LiHe⁴⁺ at a bond length of 1.5 in a trap: a lower bound from the local energy, built term by term

An electron moves around two fixed nuclei on the z axis: A, of charge 3, at z = −0.75, and B, of charge 2, at z = 0.75. Its distances are a from A, b from B and r from the origin. A harmonic trap of frequency 2.5 is centred on the origin. E is the ground-state energy. In atomic units, without the constant Coulomb energy between A and B,
  H = −∇²/2 + V, with V = −3/a − 2/b + 25r²/8.
A large variational calculation gives E ≈ −3.75048 (computed). The task is to prove a lower bound without a basis set.

Use the prolate spheroidal coordinates λ = 2(a + b)/3 and μ = 2(a − b)/3, and let p = λ² − μ², so that λ ≥ 1, −1 ≤ μ ≤ 1 and V = 225(−1 + λ² + μ²)/128 − 20λ/(3p) + 4μ/(3p). The lowest state is unique and has no nodes, so it is a function of λ and μ. With Δ = ∇²,
  |∇λ|² = 16(λ² − 1)/(9p), |∇μ|² = 16(1 − μ²)/(9p), ∇λ·∇μ = 0, Δλ = 32λ/(9p), Δμ = −32μ/(9p).

The local energy of φ = exp(−S) is
  W = Hφ/φ = V + ΔS/2 − |∇S|²/2.
For any state ψ of this form, integration by parts gives ⟨ψ|H − W|ψ⟩ = ∫|∇ψ − ψ∇φ/φ|²/2 ≥ 0, so E ≥ inf W (Barta's inequality). Here S must be finite inside the region. It may have cusps, but no kink across a surface, which would add a delta function to W. W is concave in the coefficients of S, so optimizing them is a convex problem with one constraint for each configuration, and only a few constraints are active. Adding a multiple of f to S changes W at the rate Δf/2 − ∇S·∇f. It can raise the best bound by at most its coefficient times the sum of these rates, weighted by the active constraints' Lagrange multipliers. Limits are for ε → 0⁺. Where W diverges, the constraint is that its leading coefficient is not negative, and the rates are those of that coefficient. The rates use the printed coefficients. Multipliers and optimized values are only computed. The multipliers add up to 1, apart from those where W diverges, and negligible ones are left out. “Proved” means that W ≥ the bound, with its denominators cleared, was verified rigorously for all configurations by Bernstein subdivision. Proved bounds are rounded down, and the gaps and their percentages come from the bounds and E as printed.

Start with S = αλ + βμ, for which
  W = −8α²(λ² − 1)/(9p) − 8β²(1 − μ²)/(9p) + 225(−1 + λ² + μ²)/128 + 4(4α − 15)λ/(9p) + 4(3 − 4β)μ/(9p).
With β = 0.75 and α = 4, E ≥ −10.5 is proved, which leaves a gap of 6.7 to the computed E.
At the optimum, the active constraints are:
  (1) λ = 1.14, μ = 1 (on the axis, 0.11 from B): multiplier 0.5
  (2) λ = 1.138, μ = −1 (on the axis, 0.10 from A): multiplier 0.5
Constraint (1) lies on μ = 1, where
  W = −8α²/9 + 225λ²/128 + 4(3 − 4β)/(9(λ² − 1)) + 4(4α − 15)λ/(9(λ² − 1)).

Each new term comes from a scan of simple ones, with constants sized from the variational wave function. Every candidate in turn is added, with all the coefficients roughly optimized, and one is picked by how much of the gap it closes, with a penalty for a long Δf. The other candidates shown are sampled afterwards, favouring those that gain, but leaving out any that beat it or nearly tie. Pairs of the candidates shown are tried too, though some may be skipped. A pair is kept only if it looks clearly better than those tried that include the term picked and have no tiny coefficient. The search also tries dropping a term that it added earlier, or changing any constant in it. These tries are reported only when they are adopted.

Round 1. About 55 candidates are tried for a term γf, including these:
  f = ln(3 + λ² − μ²), Δf = (64(λ² − μ² − λ⁴ + μ⁴)/(3 + λ² − μ²)² − 32(2 − 3λ² − 3μ²)/(3 + λ² − μ²))/(9p).
  f = 1/(6 − μ), Δf = (32(1 − μ²)/(6 − μ)³ − 32μ/(6 − μ)²)/(9p).
  f = μ⁴/λ, Δf = 32(6μ²/λ − μ⁴/λ³ − 10μ⁴/λ)/(9p).
  f = ln(λ), Δf = 16(1/λ² + 1)/(9p).
With all the coefficients optimized again:
  f | rates at (1), (2) | weighted sum | best γ | bound
  ln(3 + λ² − μ²) | 3.5, 3.6 | 3.6 | 2.2 | −4.5
  1/(6 − μ) | −0.24, 0.12 | −0.06 | −120 | −4.3
  μ⁴/λ | −19, −20 | −20 | −0.41 | −5.2
  ln(λ) | −0.99, −0.91 | −0.95 | −0.74 | −9.8
Keep 1/(6 − μ), so that S = αλ + βμ + γ/(6 − μ).
With γ = −120, β = 4.374 and α = 2.8, E ≥ −4.3 is proved, which leaves a gap of 0.55.
At the optimum, the active constraints are:
  (1) λ = 1.198, μ = −0.45 (0.56 from A): multiplier 0.786
  (2) λ = 1.195, μ = −1 (on the axis, 0.15 from A): multiplier 0.21
  (3) λ = 1.2, μ = 1 (on the axis, 0.15 from B): W = −8α²/9 + 160α/33 − 400β/99 − 16γ/99 − 13327/1056, multiplier 0.004
Constraint (2) lies on μ = −1, where
  W = −8α²/9 + 225λ²/128 + 4(196β + 4γ − 147)/(441(λ² − 1)) + 4(4α − 15)λ/(9(λ² − 1)).

Round 2. About 50 candidates are tried for a term δf, including these:
  f = μ⁴/λ.
  f = μ/(0.5 + λ), Δf = (−32μ/(0.5 + λ) − 32λμ/(0.5 + λ)² + 32μ(λ² − 1)/(0.5 + λ)³)/(9p).
  f = μ²/(1 + μ²), Δf = (32(1 − 3μ²)/(1 + μ²) + 32(7μ⁴ − 5μ²)/(1 + μ²)² + 128(μ⁴ − μ⁶)/(1 + μ²)³)/(9p).
  f = μ²/λ², Δf = 32(1/λ² − 3μ²/λ⁴ − 2μ²/λ²)/(9p).
  f = λ², Δf = 32(3λ² − 1)/(9p).
With all the coefficients optimized again:
  f | rates at (1), (2), (3) | weighted sum | best δ | bound
  μ⁴/λ | 1.5, −13, −12 | −1.6 | −0.023 | −4.27
  μ/(0.5 + λ) | −0.69, 2.1, −2.0 | −0.11 | −0.47 | −4.26
  μ²/(1 + μ²) | 0.92, −2.1, −2.0 | 0.27 | 0.10 | −4.28
  μ²/λ² | 1.7, −3.2, −2.9 | 0.65 | 0.073 | −4.26
  λ² | 0.56, 1.7, 1.5 | 0.80 | 0.50 | −3.87
Keep λ², so that S = αλ + βμ + γ/(6 − μ) + δλ².
With δ = 0.5, γ = −110, β = 4.061 and α = 1.684, E ≥ −3.875 is proved, which leaves a gap of 0.12.
At the optimum, the active constraints are:
  (1) λ = 1, μ = −0.37 (between A and B, 0.47 from A): multiplier 0.53
  (2) λ = 1.35, μ = −1 (on the axis, 0.26 from A): multiplier 0.43
  (3) λ = 1.36, μ = −0.4 (0.72 from A): multiplier 0.04
Constraint (1) lies on λ = 1, where
  W = 225μ²/128 + 4(4α + 8δ − 15)/(9(1 − μ²)) + 4(3 − 4β)μ/(9(1 − μ²)) − 16γμ/(9(1 − μ²)(6 − μ)²) + 16γ/(9(6 − μ)³) − 8(β + γ/(6 − μ)²)²/9.

Round 3. About 45 candidates are tried for a term ηf, including these:
  f = μ⁴/λ², Δf = 32(2μ²/λ² − μ⁴/λ⁴ − 3μ⁴/λ²)/(3p).
  f = μ⁴/λ.
  f = μ⁴, Δf = 64(3μ² − 5μ⁴)/(9p).
  f = ln(1.5 − μ), Δf = (32μ/(1.5 − μ) − 16(1 − μ²)/(1.5 − μ)²)/(9p).
With all the coefficients optimized again:
  f | rates at (1), (2), (3) | weighted sum | best η | bound
  μ⁴/λ² | 1.7, −1.1, 0.62 | 0.45 | no gain (meaning under about 1% of what is left to gain)
  μ⁴/λ | 1.8, −4.3, 0.80 | −0.86 | −0.027 | −3.861
  μ⁴ | 1.8, −8.6, 1.1 | −2.7 | −0.028 | −3.819
  ln(1.5 − μ) | 0.62, −0.86, 0.30 | −0.029 | −0.17 | −3.873
Keep μ⁴, so that S = αλ + βμ + γ/(6 − μ) + δλ² + ημ⁴.
With η = −0.028, δ = 0.5, γ = −99, β = 3.737 and α = 1.672, E ≥ −3.821 is proved, which leaves a gap of 0.071.
At the optimum, the active constraints are:
  (1) λ = 1, μ = −0.63 (between A and B, 0.28 from A): multiplier 0.39
  (2) λ = 1.353, μ = −0.64 (0.53 from A): multiplier 0.33
  (3) λ = 1.36, μ = −1 (on the axis, 0.27 from A): multiplier 0.26
  (4) λ = 1.35, μ = 1 (on the axis, 0.26 from B): multiplier 0.02
  (5) λ = 1 + ε, μ = 1 (at B): εW → 8α/9 − 8β/9 − 8γ/225 + 16δ/9 − 32η/9 − 8/3, multiplier 0.066

Round 4. Try other constants in the term 1/(6 − μ), written as 1/(1 + k − μ):
  k = 1: −3.830
  k = 2: −3.776
Keep k = 2, so that S = αλ + βμ + γ/(3 − μ) + δλ² + ημ⁴.
With η = −0.054, δ = 0.51, γ = −9.8, β = 2.2445 and α = 1.6425, E ≥ −3.777 is proved, which leaves a gap of 0.027.
At the optimum, the active constraints are:
  (1) λ = 1.354, μ = −0.17 (0.89 from A): multiplier 0.61
  (2) λ = 1.358, μ = −0.87 (0.37 from A): multiplier 0.21
  (3) λ = 1, μ = −0.87 (between A and B, 0.098 from A): multiplier 0.16
  (4) λ = 1.358, μ = 0.85 (0.38 from B): multiplier 0.02

Round 5. About 40 candidates are tried for a term ζf, including these:
  f = μ²/λ².
  f = μ²/(0.5 + μ²), Δf = 64(1 − 9μ² + 2μ⁴)/(9(1 + 2μ²)³(λ² − μ²)).
  f = 1/λ, Δf = −32/(9λ³p).
  f = 1/λ², Δf = 32(1/λ² − 3/λ⁴)/(9p).
  f = μ²/(1 + μ²).
  f = ln(0.2 + λ + μ), Δf = (32(λ − μ)/(0.2 + λ + μ) + 16(μ² − λ²)/(0.2 + λ + μ)²)/(9p).
  f = μ/(0.5 + λ).
With all the coefficients optimized again:
  f | rates at (1), (2), (3), (4) | weighted sum | best ζ | bound
  μ²/λ² | 0.76, 1.6, −15, 0.95 | −1.6 | no gain
  μ²/(0.5 + μ²) | 2.0, −0.58, −2.6, −0.96 | 0.66 | 0.017 | −3.7700
  1/λ | 0.96, 1.6, −7.3, 1.6 | −0.21 | −0.067 | −3.7652
  1/λ² | 1.7, 2.8, −15, 2.7 | −0.72 | −0.021 | −3.7658
  μ²/(1 + μ²) | 1.14, −0.507, −2.27, −0.870 | 0.21 | 0.052 | −3.7665
  ln(0.2 + λ + μ) | −2.1, −3.7, 24, −1.5 | 1.8 | no gain
  μ/(0.5 + λ) | −0.64, −0.29, 5.0, −0.078 | 0.35 | no gain
Keep 1/λ, so that S = αλ + βμ + γ/(3 − μ) + δλ² + ημ⁴ + ζ/λ.
With ζ = −0.07, η = −0.054, δ = 0.553, γ = −9.7, β = 2.2343 and α = 1.491, E ≥ −3.7659 is proved, which leaves a gap of 0.015.

In all, S = 1.491λ + 2.2343μ − 9.7/(3 − μ) + 0.553λ² − 0.054μ⁴ − 0.07/λ
gives E ≥ −3.7659. The gap is 0.23% of the first one. Optimized, all the terms give −3.7652, and leaving out one that was added earlier would give:
  without 1/(3 − μ): −4.47
  without λ²: −3.918
  without μ⁴: −3.921